Boundary terms in a cluster bound for the attractive Hubbard model on the frustrated diamond chain at n = 1

Spin-½ electrons move on an infinite one-dimensional lattice with sites A, B and C in each cell. Each cell's bonds, with the far end's cell offset in brackets, are of two types:
  α (sides): A–B, A–C, B–A(1), C–A(1), with t = 1
  β (short diagonals): B–C, with t = −0.5
Coordination numbers are 4 for A, and 3 for B and C.

  H = −Σ_bonds t T_ij + Σ_sites U d_i,

with T_ij = Σ_σ (c†_iσ c_jσ + h.c.), n_i = n_i↑ + n_i↓ and d_i = n_i↑ n_i↓. Here U = −4. There is n = 1 electron per site, and e is the ground-state energy per site.

Take the cluster A0 B0 C0 A1 B1 C1, with sites numbered 1 to 6 in that order. Sites are named by position, so B1 is site B of cell 1. Which equalities between the means of equivalent operators raise its lower bound on e most, starting from equal weights?

Bounds are rounded outwards (lower ones down, upper ones up). Gaps and percentages come from the printed numbers.

Averaging a ground state over the lattice's symmetries keeps its energy and gives equivalent terms equal means. The equivalent sites are B ~ C. So if a cluster operator h has the same total coefficient, for each type of term, as one cell of H − μ Σ n_i, then 3e − 3μ = ⟨h⟩, which is at least the lowest level λ of h over all sectors of particle number and Sᶻ. Each bound has its own best μ, and a cluster's means refer to a mixture of the lowest states of h with the right density. The cluster has the bonds α 12 13 24 34 45 46, β 23 56. Equal weights give
  h = −(2/3)(T_12 + T_13 + T_24 + T_34 + T_45 + T_46) + 0.25(T_23 + T_56) − 2(d_1 + d_2 + d_3 + d_4 + d_5 + d_6) − μ[0.5(n_1 + n_2 + n_3 + n_4 + n_5 + n_6)],
and e ≥ −2.8194 at μ ≈ −2.25. The largest sector has 400 states. Some of the means that should agree are (uncertified)
  d_2 0.510, d_5 0.270;
  T_12 1.026, T_24 0.658, T_45 0.977;
  T_23 −0.585, T_56 −0.042;
  n_1 1.056, n_4 1.130;
  n_2 1.235, n_5 0.672.

Upper bounds come from trial states. Uncorrelated sites, filled at random so as to minimize just the on-site terms, have energy −2. A BCS state (on-site pair amplitudes up to 0.40) gives e ≤ −2.5956. Matrix-product states of bond dimension 16, 40 and 100 give e ≤ −2.6283, −2.6480 and −2.6496. A gap is the distance from a lower bound to −2.6496, relative to the energy −2 + 2.6496 = 0.6496 gained over the uncorrelated sites.

If operators F and G are equivalent in the lattice, a multiple of F − G may be added to h, and the best one forces ⟨F⟩ = ⟨G⟩. Below, operators are averaged over the permutations generated by (2 3)(5 6). We write P_ij = c†_i↑ c†_i↓ c_j↓ c_j↑ + h.c., X_ij = Σ_σ (c†_iσ c_jσ + h.c.) n_i,−σ, Y_ij = Σ_σ (c†_iσ c_jσ + h.c.)(n_i,−σ − n_j,−σ)² and R_kij = c†_k↑ c†_k↓ (c_i↓ c_j↑ + c_j↓ c_i↑) + h.c. For the five types of operator whose means disagree most, among simple ones on up to three orbitals, imposing just the most violated relation gives
  n_2 n_3 n_4 − n_4 n_5 n_6, with mean 1.250: e ≥ −2.8138;
  n_2 n_3 − n_5 n_6, with mean 1.104: e ≥ −2.8167;
  n_2 T_13 − n_5 T_46, with mean 0.925: e ≥ −2.8176;
  n_2 n_4 − n_4 n_5, with mean 0.840: e ≥ −2.8158;
  n_2 T_46 − n_5 T_34, with mean 0.724: e ≥ −2.8132.
Each step below makes such trials and keeps the best, reoptimizing all coefficients. An arrow is a translation, and ~ another symmetry.
step | F | G | their sites | ⟨F⟩, ⟨G⟩ before | both after | lower bound | its rise as a share of the starting gap
1 | n_2 T_46 | n_5 T_34 | B0 A1 C1 ~ B1 C0 A1 | 1.161, 0.437 | 0.719 | −2.8132 | 3.7%
2 | n_1 T_23 | n_4 T_56 | A0 B0 C0 → A1 B1 C1 | −0.157, −0.887 | −0.518 | −2.8066 | 3.9%
3 | Y_12 | Y_24 | A0 B0 ~ B0 A1 | 0.829, 0.549 | 0.689 | −2.7945 | 7.1%
4 | n_2 n_3 n_4 | n_4 n_5 n_6 | B0 C0 A1 ~ A1 B1 C1 | 0.778, 0.357 | 0.600 | −2.7898 | 2.8%
5 | R_256 | R_523 | B0 B1 C1 ~ B1 B0 C0 | −0.164, −0.342 | −0.081 | −2.7835 | 3.7%
6 | P_12 | P_24 | A0 B0 ~ B0 A1 | 0.375, 0.256 | 0.264 | −2.7781 | 3.2%
7 | X_41 | X_14 | A1 A0 ~ A0 A1 | −0.005, −0.072 | −0.043 | −2.7725 | 3.3%
8 | R_123 | R_423 | A0 B0 C0 ~ A1 B0 C0 | 0.256, 0.107 | 0.151 | −2.7688 | 2.2%
9 | d_1 T_24 | d_4 T_12 | A0 B0 A1 ~ A1 A0 B0 | 0.447, 0.285 | 0.261 | −2.7673 | 0.9%

At step 3 the largest mismatch, 0.315 between n_2 n_3 n_4 and n_4 n_5 n_6, would have gained 0.0029, against 0.0121 for the one kept. Steps 1, 2, 3, 4, 5, 6, 7, 8 and 9 bring in operators that h did not contain. Rounded to three decimals, the final certificate, at μ = −2.256, adds to h
  0.051(n_2 T_46 − n_5 T_34) + 0.033(n_1 T_23 − n_4 T_56) + 0.157(Y_12 − Y_24) + 0.06(n_2 n_3 n_4 − n_4 n_5 n_6) + 0.128(R_256 − R_523) + 0.412(P_12 − P_24) + 0.566(X_41 − X_14) + 0.121(R_123 − R_423) + 0.061(d_1 T_24 − d_4 T_12).
With 0, 1, 2, … electrons the lowest levels are about 0.00, −0.28, −1.493, −1.17, −1.534, −1.18, −1.534, −1.16, −1.533, −1.04, −1.06, 0.62, 1.54. The proved minimum gives e ≥ [−1.5341 − 2.256 × 3]/3 ≥ −2.7674. A separate certificate, not shown, has less rounded coefficients, and its own minimum over all particle numbers gives −2.7673.

Optimizing the weights of H's terms imposes 7 relations and gives −2.7358. Whole families, with S_i the spin at i and S_ij = ½ c†_i σ c_j + h.c. (σ being the Pauli matrices), add to that:
family | more relations | lower bound | share of that gap closed
+ R_kij | 10 | −2.7216 | 16%
+ Y_ij | 3 | −2.7234 | 14%
+ n_k T_ij | 10 | −2.7277 | 9.4%
+ d_k T_ij | 10 | −2.7281 | 8.9%
+ P_ij | 3 | −2.7281 | 8.9%
+ X_ij | 8 | −2.7293 | 7.5%
+ d_k S_i·S_j | 10 | −2.7297 | 7.1%
+ S_k·S_ij | 10 | −2.7305 | 6.1%
+ n_k S_i·S_j | 10 | −2.7308 | 5.8%
+ n_i d_j | 8 | −2.7312 | 5.3%
+ S_i·S_j | 3 | −2.7323 | 4.1%
+ n_i n_j | 3 | −2.7324 | 3.9%
+ n_k n_i n_j | 3 | −2.7333 | 2.9%
+ d_i d_j | 3 | −2.7339 | 2.2%
+ the families on up to two orbitals together | 31 | −2.7191 | 19%
+ the families on up to three orbitals together | 94 | −2.7187 | 20%
The first eight families' largest mismatches at the optimized weights are R_456 0.192 against R_123 −0.055; Y_12 0.711 against Y_45 0.608; n_1 T_23 −0.331 against n_4 T_56 −0.704; d_1 T_23 −0.131 against d_4 T_56 −0.325; P_56 0.439 against P_23 0.270; X_54 0.457 against X_24 0.421; d_1 S_2·S_3 −0.010 against d_4 S_5·S_6 −0.032; S_4·S_56 −0.095 against S_1·S_23 −0.111.
The last row took 2 s from a warm start, and the nine chosen relations reach 52% of its gain over their starting point.

The gap 0.0691 of the best bound splits among the terms of H by the difference of their uncertified means:
term | coefficient per site | mean in the bound | in the best trial state | part of the gap
d_i on A | −4/3 | 0.4265 | 0.3822 | 0.0591
d_i on B and C | −8/3 | 0.3734 | 0.4141 | −0.1085
T_ij on α bonds | −4/3 | 0.8366 | 0.7268 | 0.1464
T_ij on β bonds | 1/6 | −0.2333 | −0.4014 | −0.0280
These approximate parts add up to 0.0690.

Result: −2.7187 ≤ e ≤ −2.6496, a gap of 11%. The lower bound comes from adding the families on up to three orbitals together, by a separate certificate that is not shown. The best mean-field energy found, −2.5956, is too high by 0.0540 to 0.1231.